Energy bounds for the spin-½ XXZ chain with copper-mean bonds

An infinite chain has spins Sₙ of length ½ (ħ = 1). A bond of type A adds SˣₙSˣₙ₊₁ + SʸₙSʸₙ₊₁ + 0.5 SᶻₙSᶻₙ₊₁ to H, and one of type B adds −(SˣₙSˣₙ₊₁ + SʸₙSʸₙ₊₁) − 0.5 SᶻₙSᶻₙ₊₁. The letters are those of the infinite word that A → ABB, B → A generates. Bound the ground-state energy per site, e.

Bounds are rounded outwards (lower ones down, upper ones up). Gaps come from the printed bounds.

The word begins ABBAAABBABBABBAAABBAAABB. The letter counts transform by [[1, 1], [2, 0]], with leading eigenvalue 2, so A and B have frequencies 1/2 and 1/2. Counting longer words in the substituted ones gives theirs likewise. Share each term equally among the windows of three spins that hold it. H is the sum of the windows' operators, so e is at least the mean of their lowest levels.

bonds | frequency | operator | lowest level
AA | 1/4 | 0.5 (Sˣ₁Sˣ₂ + Sʸ₁Sʸ₂) + 0.25 Sᶻ₁Sᶻ₂ + 0.5 (Sˣ₂Sˣ₃ + Sʸ₂Sʸ₃) + 0.25 Sᶻ₂Sᶻ₃ | −(1 + √33)/16 ≈ −0.42154
AB | 1/4 | 0.5 (Sˣ₁Sˣ₂ + Sʸ₁Sʸ₂) + 0.25 Sᶻ₁Sᶻ₂ − 0.5 (Sˣ₂Sˣ₃ + Sʸ₂Sʸ₃) − 0.25 Sᶻ₂Sᶻ₃ | −0.375
BA | 1/4 | −0.5 (Sˣ₁Sˣ₂ + Sʸ₁Sʸ₂) − 0.25 Sᶻ₁Sᶻ₂ + 0.5 (Sˣ₂Sˣ₃ + Sʸ₂Sʸ₃) + 0.25 Sᶻ₂Sᶻ₃ | −0.375
BB | 1/4 | −0.5 (Sˣ₁Sˣ₂ + Sʸ₁Sʸ₂) − 0.25 Sᶻ₁Sᶻ₂ − 0.5 (Sˣ₂Sˣ₃ + Sʸ₂Sʸ₃) − 0.25 Sᶻ₂Sᶻ₃ | (1 − √33)/16 ≈ −0.29654

So e ≥ −0.3671.

On four spins equal shares give −0.3779. Shares may depend on the word, if they still add up along the chain. These optimized and rounded ones do better:

bonds | frequency | operator | lowest level
AAA | 1/8 | 0.2 (Sˣ₁Sˣ₂ + Sʸ₁Sʸ₂) + 0.3 Sᶻ₁Sᶻ₂ + 0.6 (Sˣ₂Sˣ₃ + Sʸ₂Sʸ₃) − 0.1 Sᶻ₂Sᶻ₃ + 0.2 (Sˣ₃Sˣ₄ + Sʸ₃Sʸ₄) + 0.3 Sᶻ₃Sᶻ₄ | −0.4303
AAB | 1/8 | 0.2 (Sˣ₁Sˣ₂ + Sʸ₁Sʸ₂) + 0.3 Sᶻ₁Sᶻ₂ + 0.8 (Sˣ₂Sˣ₃ + Sʸ₂Sʸ₃) + 0.2 Sᶻ₂Sᶻ₃ − (Sˣ₃Sˣ₄ + Sʸ₃Sʸ₄) − 0.5 Sᶻ₃Sᶻ₄ | −0.7084
ABB | 1/4 | 0 | 0
BAA | 1/8 | −(Sˣ₁Sˣ₂ + Sʸ₁Sʸ₂) − 0.5 Sᶻ₁Sᶻ₂ + 0.8 (Sˣ₂Sˣ₃ + Sʸ₂Sʸ₃) + 0.2 Sᶻ₂Sᶻ₃ + 0.2 (Sˣ₃Sˣ₄ + Sʸ₃Sʸ₄) + 0.3 Sᶻ₃Sᶻ₄ | −0.7084
BAB | 1/8 | −(Sˣ₁Sˣ₂ + Sʸ₁Sʸ₂) − 0.5 Sᶻ₁Sᶻ₂ + Sˣ₂Sˣ₃ + Sʸ₂Sʸ₃ + 0.5 Sᶻ₂Sᶻ₃ − (Sˣ₃Sˣ₄ + Sʸ₃Sʸ₄) − 0.5 Sᶻ₃Sᶻ₄ | −1.0010
BBA | 1/4 | 0 | 0

So e ≥ −0.3561.

From above, cut the chain into blocks in symmetrized ground states, so that cut bonds average to zero. For example, open blocks have ground energies −0.625 for A, −0.375 for B, −1.356 for AAA, −1.152 for AAB, −1.102 for ABB and −1.001 for BAB. Optimized cuts give e ≤ −0.249 for blocks of up to 2 spins, −0.287 for 4, −0.301 for 6, −0.308 for 8, −0.311 for 10, −0.314 for 12 and −0.316 for 14. With up to six, the main blocks are BAAAB (37% of the spins), AAA (25%) and ABBAB (19%). After 10 substitutions A and B become blocks of 1365 and 683 spins that tile the chain with the frequencies of A and B. On them, matrix-product states of bond dimension 16 have energies of at most −446.63 and −223.34, so the mean energy over the mean length gives e ≤ −0.3271.

In the optimized lower bounds below, each window may pass to the next any operator on their common spins, which can beat the shares printed above. A gap is the distance to −0.3271, as a fraction of |e| ≈ 0.3271.

spins | words | equal shares | gap | optimized | gap | time
3 | 4 | −0.3671 | 12% | −0.3671 | 12% | 0.1 s
4 | 6 | −0.3779 | 16% | −0.355 | 8.5% | 0.5 s
5 | 7 | −0.353 | 7.9% | −0.339 | 3.6% | 0.7 s
6 | 8 | −0.357 | 9.1% | −0.338 | 3.3% | 2 s
7 | 10 | −0.346 | 5.8% | −0.3337 | 2.0% | 14 s

Hence −0.3337 ≤ e ≤ −0.3271. The lower bound comes from the optimized windows of seven spins in this table, by a separate certificate that is not printed.